The one-dimensional soft-Coulomb model of H₅⁺

Four electrons on a continuous line repel by w(r) = 1/√(r² + 1), in atomic units. Fixed nuclei of charges 1, 1, 1, 1 and 1 at x = −4.25, −2.75, −0.25, 2.75 and 4.25 attract each with v(x) = −1/√((x + 4.25)² + 1) − 1/√((x + 2.75)² + 1) − 1/√((x + 0.25)² + 1) − 1/√((x − 2.75)² + 1) − 1/√((x − 4.25)² + 1). E is the lowest singlet, and E′ the lowest triplet. Nuclear repulsion is not included.

Bounds, including those on v and orbital energies, are rounded outwards (lower ones down, upper ones up). Gaps come from the printed numbers.

Cutting the line at ±13 with Neumann conditions can only lower E, and v ≥ −0.411 outside. With one, two, three or four electrons out there, their repulsion dropped and the rest bounded as below, the energy is at least −5.053 − 0.411 = −5.464, −3.783 − 2 × 0.411 = −4.605, −2.039 − 3 × 0.411 = −3.272 or −4 × 0.411 = −1.644. So a lower bound for |x| < 13 holds on the whole line, up to −5.464.

At the nuclei, v(−4.25) = −1 − 1/√3.25 − 1/√17 − 1/√50 − 1/√73.25 = −2.055, v(−2.75) = −1/√3.25 − 1 − 1/√7.25 − 1/√31.25 − 1/√50 = −2.246, v(−0.25) = −1/√17 − 1/√7.25 − 1 − 1/√10 − 1/√21.25 = −2.147, v(2.75) = −1/√50 − 1/√31.25 − 1/√10 − 1 − 1/√3.25 = −2.191 and v(4.25) = −1/√73.25 − 1/√50 − 1/√21.25 − 1/√3.25 − 1 = −2.030. Inside the cuts, orbitals 1 to 6 have energies of at least −2.039, −1.944, −1.749, −1.445, −1.220, −0.942. Dropping w gives E ≥ −2 × 2.039 − 2 × 1.944 = −7.966.

A preliminary trial state gives E ≤ −5.94. Bazley's inequality w ≥ P[P(w + c)⁻¹P]⁻¹P − c holds for any projection P and shift c > 0. If P keeps the orbital products with energy under the cutoff −5.94 + 6c, all others stay at or above −5.94, and a finite matrix gives the bound. Projected singly, the pairs in the orbitals (1,1,2,2), even or odd under exchange, would trade means for harmonic means:
pair | number | ⟨w⟩ | 1/⟨1/(w + 0.02)⟩ − 0.02
(1,1) even | 1 | 0.543 | 0.407
(1,2) odd | 3 | 0.337 − 0.111 ≈ 0.226 | 0.198
(1,2) even | 1 | 0.337 + 0.111 ≈ 0.448 | 0.303
(2,2) even | 1 | 0.521 | 0.331
First order is about −7.966 + 0.543 + 3 × 0.226 + 0.448 + 0.521 ≈ −5.776. The cutoff −5.82 keeps 153 singlets and gives −5.959. The best trial state's main configurations in the first eight orbitals have these uncertified weights.
orbitals | energy | in that matrix's lowest state | in the best trial state
(1,1,2,2) | −2 × 2.039 − 2 × 1.944 = −7.966 | 0.7787 | 0.7710
(1,2,2,3) | −2.039 − 2 × 1.944 − 1.749 = −7.676 | 0.0632 | 0.0591
(1,1,2,4) | −2 × 2.039 − 1.944 − 1.445 = −7.467 | 0.0466 | 0.0465
(1,2,2,5) | −2.039 − 2 × 1.944 − 1.220 = −7.147 | 0.0243 | 0.0252
(1,1,2,6) | −2 × 2.039 − 1.944 − 0.942 = −6.964 | 0.0152 | 0.0172
(2,2,3,3) | −2 × 1.944 − 2 × 1.749 = −7.386 | 0.0115 | 0.0125
(1,1,3,3) | −2 × 2.039 − 2 × 1.749 = −7.576 | 0.0082 | 0.0091
all others | – | 0.0523 | 0.0594

Rayleigh–Ritz with walls at ±13 gives upper bounds, and gaps are relative to w's effect, 2.02.
c | cutoff | Neumann states | lower | upper | gap | time
0.02 | −5.82 | 153 | −5.959 | −5.944 | 0.74% | 0.19 s
0.15 | −5.04 | 441 | −5.9519 | −5.9471 | 0.24% | 0.39 s
0.3 | −4.14 | 1166 | −5.9497 | −5.9477 | 0.099% | 1.7 s
So −5.9497 ≤ E ≤ −5.9477. Removing electrons in turn (the least spin is lowest, by Lieb–Mattis) leaves H₅²⁺ in [−5.05234, −5.05183], costing 0.89536 to 0.89787, then H₅³⁺ in [−3.78216, −3.78215], costing 1.26967 to 1.27019, then H₅⁴⁺ in [−2.03863, −2.03862], costing 1.74352 to 1.74354.

The same method encloses the other state.
state | bound without w (inside the cuts) | main orbitals and weight | lower | upper | minus E
lowest triplet | −7.771 | (1,1,2,3), 69% | −5.8052 | −5.8017 | [0.1425, 0.1480]

Moving the five nuclei gives:
spacings | nuclear repulsion | that plus E | E′ − E
0.5, 1.5, 2, 0.5 | 4.5861 | [−2.8442, −2.8406] | [0.3425, 0.3523]
1, 2, 2.5, 1 | 3.5505 | [−3.0658, −3.0611] | [0.2304, 0.2398]
1.5, 2.5, 3, 1.5 | 2.83505 | [−3.1147, −3.1126] | [0.1425, 0.1480]
2, 3, 3.5, 2 | 2.3409 | [−3.0729, −3.0695] | [0.0818, 0.0901]
3, 4, 4.5, 3 | 1.7244 | [−2.9170, −2.9141] | [0.0238, 0.0300]
So along this path the total has a local minimum between (1, 2, 2.5, 1) and (2, 3, 3.5, 2).